Two-electron density-matrix bounds for doublet ZnB, (5e, 8o)

The bond length is set to 2.21 Å. H is the Coulomb Hamiltonian of 5 electrons in the 8 natural orbitals of a ²B₂ CASSCF/cc-pVDZ solution, with 15 inner orbitals (8 a₁, 1 a₂, 3 b₁, 3 b₂) kept full. This finite model is defined by its integrals in double precision, and its lower bounds say nothing about the continuum.

Orbitals (C2v labels; main atomic weights):
1 (a₁): σ; B 2s 58%, Zn 4s 33%
2 (a₁): σ*; Zn 4s 42%, B 2s 37%
3 (b₂): B 2pπ
4 (a₁): mixed σ; B 2p 60%, Zn 4p 22%
5 (b₁): B 2pπ
6 (b₂), 7 (b₁): Zn 4pπ
8 (a₁): σ*; Zn 4p 59%, B 2p 14%, non-valence 17%

The determinant Φ with occupations |22100000⟩ and unpaired spins up lies at −1802.3532 hartree. E is H's lowest doublet eigenvalue, in millihartree (mEh) from there, and −E will be called the correlation energy. How closely does each positivity condition bound E, and what does it forbid?

Energy bounds are rounded outwards (lower ones down, upper ones up). The gaps and percentages that follow come from the printed numbers, and are rounded down where marked ≥.

⟨H⟩ is linear in the one- and two-electron density matrices (the moments), so its minimum under conditions that every state obeys is a lower bound, here certified in interval arithmetic. The minimizing moments are called the optimum. With annihilators a, occupations n = a†a and their total N, ⟨B†B⟩ ≥ 0 for any linear combination B of monomials aa (D), a†a† (Q) or a†a (G). For aaa (T1) or a†aa (T2), the three-electron terms cancel in ⟨B†B + BB†⟩ ≥ 0. With S_z = S = 1/2, the sum rules are ⟨X(N↑ − 3)⟩ = ⟨X(N↓ − 2)⟩ = ⟨XS₊⟩ = 0 for X = 1 or a†a. They fix 3 ↑↑, 6 ↑↓ and 1 ↓↓ electron pairs, and 10, 30 and 15 hole pairs. The 876 distinct moments fill blocks of these sizes.
operators | A₁ | A₂ | B₁ | B₂
D, Q, ΔS_z = 0 | 24 | 8 | 16 | 16
D, Q, ΔS_z = ±1 | 8 | 4 | 8 | 8
G, ΔS_z = 0 | 48 | 16 | 32 | 32
G, ΔS_z = ±1 | 24 | 8 | 16 | 16
T1, ΔS_z = ±1/2 | 64 | 48 | 56 | 56
T1, ΔS_z = ±3/2 | 12 | 16 | 14 | 14
T2, ΔS_z = ±1/2 | 224 | 144 | 184 | 184
T2, ΔS_z = ±3/2 | 64 | 48 | 56 | 56

H couples Φ by V = 99 mEh to a function with occupations |20120000⟩ that lies Δ = 296 above it, so those two alone reach about Δ/2 − √(V² + Δ²/4) = −30. Full CI (252 ²B₂ functions) gives a state Ψ with the leading weights |22100000⟩ 0.850, |20120000⟩ 0.062, |21010100⟩ 0.014, |02102000⟩ 0.0077, |21110000⟩ 0.0076, |11102000⟩ 0.0074 and occupations 1.935, 1.787, 0.987, 0.165, 0.054, 0.033, 0.024, 0.016. Another doublet lies only about 21 mEh higher, so an optimum may resemble a mixture of states more than Ψ. Ψ proves E ≤ −84.087 and is numerically exact, so a lower bound's gap to that is its own slack. Among cheaper upper bounds, CISD (60 functions) gives −78.5, CISDT (154 functions) gives −81.1 and CISDTQ (233 functions) gives −84.017, with excitations counted by orbital occupations.

In the ladder, Pauli caps each spin orbital at one electron. An eigenvalue is the least value of a condition's mean square over B with coefficients of norm 1, and the last column has those below −10⁻⁵ of the next two conditions, at each optimum.
conditions | E ≥ | gap | gap over −E | seconds | eigenvalues
D | −815 | 730.913 | 869% | 0.2 | Q −1.4, G −3.7
D+Pauli | −658 | 573.913 | 683% | 0.3 | Q −0.89, G −2.3
DQ | −379 | 294.913 | 351% | 0.3 | G −0.76, T1 −0.32
DG | −105.1 | 21.013 | 25% | 0.5 | Q −0.043, T1 −0.050
DQG | −101.16 | 17.073 | 20% | 0.6 | T1 −0.017, T2 −0.038
DQG+T1 | −97.59 | 13.503 | 16% | 1.0 | T2 −0.017
DQG+T2 | −84.917 | 0.830 | 0.99% | 6.7 | –
DQG+T1+T2 | −84.917 | 0.830 | 0.99% | 6.9 | –

D alone lets orbital 2 [σ*] hold 2.34 electrons, and Pauli closes 21% of the D gap.

The D+Pauli optimum violates Q, for example on orbitals 1 [σ] and 2 [σ*]. Take B₁ = a†₂↑a†₂↓ and B₂ = a†₁↑a†₁↓.
rounded mean of | Ψ | D+Pauli
B₁†B₁ = (1−n₂↑)(1−n₂↓) = 1 − n₂↑ − n₂↓ + n₂↑n₂↓ | 0.080 | 0.264
B₂†B₂ = (1−n₁↑)(1−n₁↓) = 1 − n₁↑ − n₁↓ + n₁↑n₁↓ | 0.015 | 0.231
B₁†B₂ = a₂↓a₂↑a†₁↑a†₁↓ = a†₁↑a†₁↓a₂↓a₂↑ | 0.021 | −1.073
In the last column the cross term's size exceeds the Cauchy–Schwarz limit √(0.264×0.231) = 0.247. For B = B₁ + B₂, ⟨B†B⟩ = 0.264 + 0.231 − 2×1.073 = −1.651, against 0.137 in Ψ. In all, Q closes 49% of the D+Pauli gap. Imposing this 2×2 block alone gives E ≥ −611, or 17% of the gain from Q. All of Q on these 2 orbitals gives E ≥ −575, or 30% of that gain.

The DQ optimum violates G, for example on orbitals 1 [σ] and 2 [σ*]. For B = a†₁↑a₂↑, B†B = (1−n₁↑)n₂↑ = n₂↑ − n₁↑n₂↑ has the mean 0.025 in Ψ, but −0.377 in that optimum. In all, G closes 94% of the DQ gap. Imposing this inequality alone gives E ≥ −373, or 2.2% of the gain from G. All of G on these 2 orbitals gives E ≥ −365, or 5.0% of that gain.

The DG optimum violates Q, for example on orbitals 1 [σ], 2 [σ*], 4 [mixed σ] and 5 [B 2pπ]. Take B₁ = a†₅↑a†₅↓, B₂ = a†₄↑a†₄↓, B₃ = a†₂↑a†₂↓ and B₄ = a†₁↑a†₁↓.
rounded mean of | Ψ | DG
B₁†B₁ = (1−n₅↑)(1−n₅↓) = 1 − n₅↑ − n₅↓ + n₅↑n₅↓ | 0.970 | 0.885
B₂†B₂ = (1−n₄↑)(1−n₄↓) = 1 − n₄↑ − n₄↓ + n₄↑n₄↓ | 0.903 | 0.860
B₃†B₃ = (1−n₂↑)(1−n₂↓) = 1 − n₂↑ − n₂↓ + n₂↑n₂↓ | 0.080 | 0.080
B₄†B₄ = (1−n₁↑)(1−n₁↓) = 1 − n₁↑ − n₁↓ + n₁↑n₁↓ | 0.015 | 0.032
B₁†B₂ = a₅↓a₅↑a†₄↑a†₄↓ = a†₄↑a†₄↓a₅↓a₅↑ | 0.022 | 0.036
B₁†B₃ = a₅↓a₅↑a†₂↑a†₂↓ = a†₂↑a†₂↓a₅↓a₅↑ | −0.076 | −0.082
B₁†B₄ = a₅↓a₅↑a†₁↑a†₁↓ = a†₁↑a†₁↓a₅↓a₅↑ | −0.093 | −0.132
B₂†B₃ = a₄↓a₄↑a†₂↑a†₂↓ = a†₂↑a†₂↓a₄↓a₄↑ | −0.234 | −0.245
B₂†B₄ = a₄↓a₄↑a†₁↑a†₁↓ = a†₁↑a†₁↓a₄↓a₄↑ | −0.042 | −0.106
B₃†B₄ = a₂↓a₂↑a†₁↑a†₁↓ = a†₁↑a†₁↓a₂↓a₂↑ | 0.021 | 0.009
For B = B₁ + B₂ + 3B₃ + 3B₄, the last column gives ⟨B†B⟩ = 0.885 + 0.860 + 9×0.080 + 9×0.032 + 2×0.036 − 6×0.082 − 6×0.132 − 6×0.245 − 6×0.106 + 18×0.009 = −0.403, against 0.480 in Ψ. In all, Q closes 19% of the DG gap. Imposing this 4×4 block alone gives E ≥ −104.4, or 18% of the gain from Q. All of Q on these 4 orbitals gives E ≥ −103.74, or 35% of that gain.

The DQG optimum violates T1, for example on orbitals 2 [σ*], 3 [B 2pπ], 4 [mixed σ], 5 [B 2pπ] and 6 [Zn 4pπ]. Take B₁ = a₆↑a₅↑a₂↑ and B₂ = a₅↑a₄↑a₃↑ (braces are anticommutators).
rounded mean of | Ψ | DQG
{B₁†, B₁} = n₂↑n₅↑n₆↑ + (1−n₂↑)(1−n₅↑)(1−n₆↑) = 1 − n₂↑ − n₅↑ − n₆↑ + n₂↑n₅↑ + n₂↑n₆↑ + n₅↑n₆↑ | 0.075 | 0.090
{B₂†, B₂} = n₃↑n₄↑n₅↑ + (1−n₃↑)(1−n₄↑)(1−n₅↑) | 0.015 | 0.003
{B₁†, B₂} = −[n₅↑ + (1−n₅↑)]a†₂↑a†₆↑a₄↑a₃↑ = −a†₂↑a†₆↑a₄↑a₃↑ | 0.024 | 0.029
In the last column the cross term's size exceeds the Cauchy–Schwarz limit √(0.090×0.003) = 0.016. For B = B₁ − 3B₂, ⟨B†B + BB†⟩ = 0.090 + 9×0.003 − 6×0.029 = −0.057, against 0.066 in Ψ. In all, T1 closes 21% of the DQG gap. Imposing this 2×2 block alone gives E ≥ −101.12, or 1.1% of the gain from T1. All of T1 on these 5 orbitals gives E ≥ −101.09, or 2.0% of that gain.

The DQG optimum violates T2, for example on orbitals 1 [σ] and 2 [σ*]. For B = a†₁↓a₂↑a₁↑, {B†, B} = n₁↑(1−n₁↓)n₂↑ + (1−n₁↑)n₁↓(1−n₂↑) = n₁↓ − n₁↑n₁↓ + n₁↑n₂↑ − n₁↓n₂↑ has the mean 0.007 in Ψ, but −0.005 in that optimum. In all, T2 closes 95% of the DQG gap. Imposing this inequality alone gives E ≥ −101.11, or 0.3% of the gain from T2. All of T2 on these 2 orbitals gives E ≥ −101.11, or 0.3% of that gain.

The DQG+T1 optimum violates T2, for example on orbitals 5 [B 2pπ] and 7 [Zn 4pπ]. For B = a†₇↓a₇↑a₅↑, {B†, B} = n₅↑n₇↑(1−n₇↓) + (1−n₅↑)(1−n₇↑)n₇↓ = n₇↓ + n₅↑n₇↑ − n₅↑n₇↓ − n₇↑n₇↓ has the rounded mean 0.000 in Ψ, but −0.002 in that optimum. In all, T2 closes 94% of the DQG+T1 gap. Imposing this inequality alone gains next to nothing. All of T2 on these 2 orbitals gives E ≥ −97.56, or 0.2% of the gain from T2.

The optima's moments, here and above, are uncertified. In this selection, n with no arrow counts both spins, and S is an orbital's spin.
rounded mean of | Ψ | DQG+T1+T2 | DQG+T1 | DQG | DQ
n₁ | 1.935 | 1.931 | 1.909 | 1.901 | 1.512
n₂ | 1.787 | 1.781 | 1.748 | 1.750 | 1.282
n₃ | 0.987 | 0.979 | 0.918 | 0.905 | 0.533
n₄ | 0.165 | 0.169 | 0.208 | 0.217 | 0.413
n₅ | 0.054 | 0.062 | 0.117 | 0.125 | 0.513
n₆ | 0.033 | 0.036 | 0.043 | 0.046 | 0.289
n₇ | 0.024 | 0.025 | 0.034 | 0.033 | 0.340
n₈ | 0.016 | 0.017 | 0.023 | 0.024 | 0.119
a†₄↑a†₄↓a₂↓a₂↑ | −0.234 | −0.234 | −0.244 | −0.250 | −0.148
a†₅↑a†₅↓a₁↓a₁↑ | −0.093 | −0.094 | −0.111 | −0.122 | −0.322
a†₅↑a†₅↓a₂↓a₂↑ | −0.076 | −0.076 | −0.062 | −0.061 | 0.114
S₁·S₂ | −0.017 | −0.018 | −0.016 | −0.014 | 0.122
S₂·S₄ | −0.006 | −0.006 | −0.002 | −0.002 | −0.027

So −84.917 ≤ E ≤ −84.087. CISD provably holds at least 78.5/101.16 ≥ 77.5% of the correlation energy by DQG, and 78.5/84.917 ≥ 92.4% by DQG+T1+T2.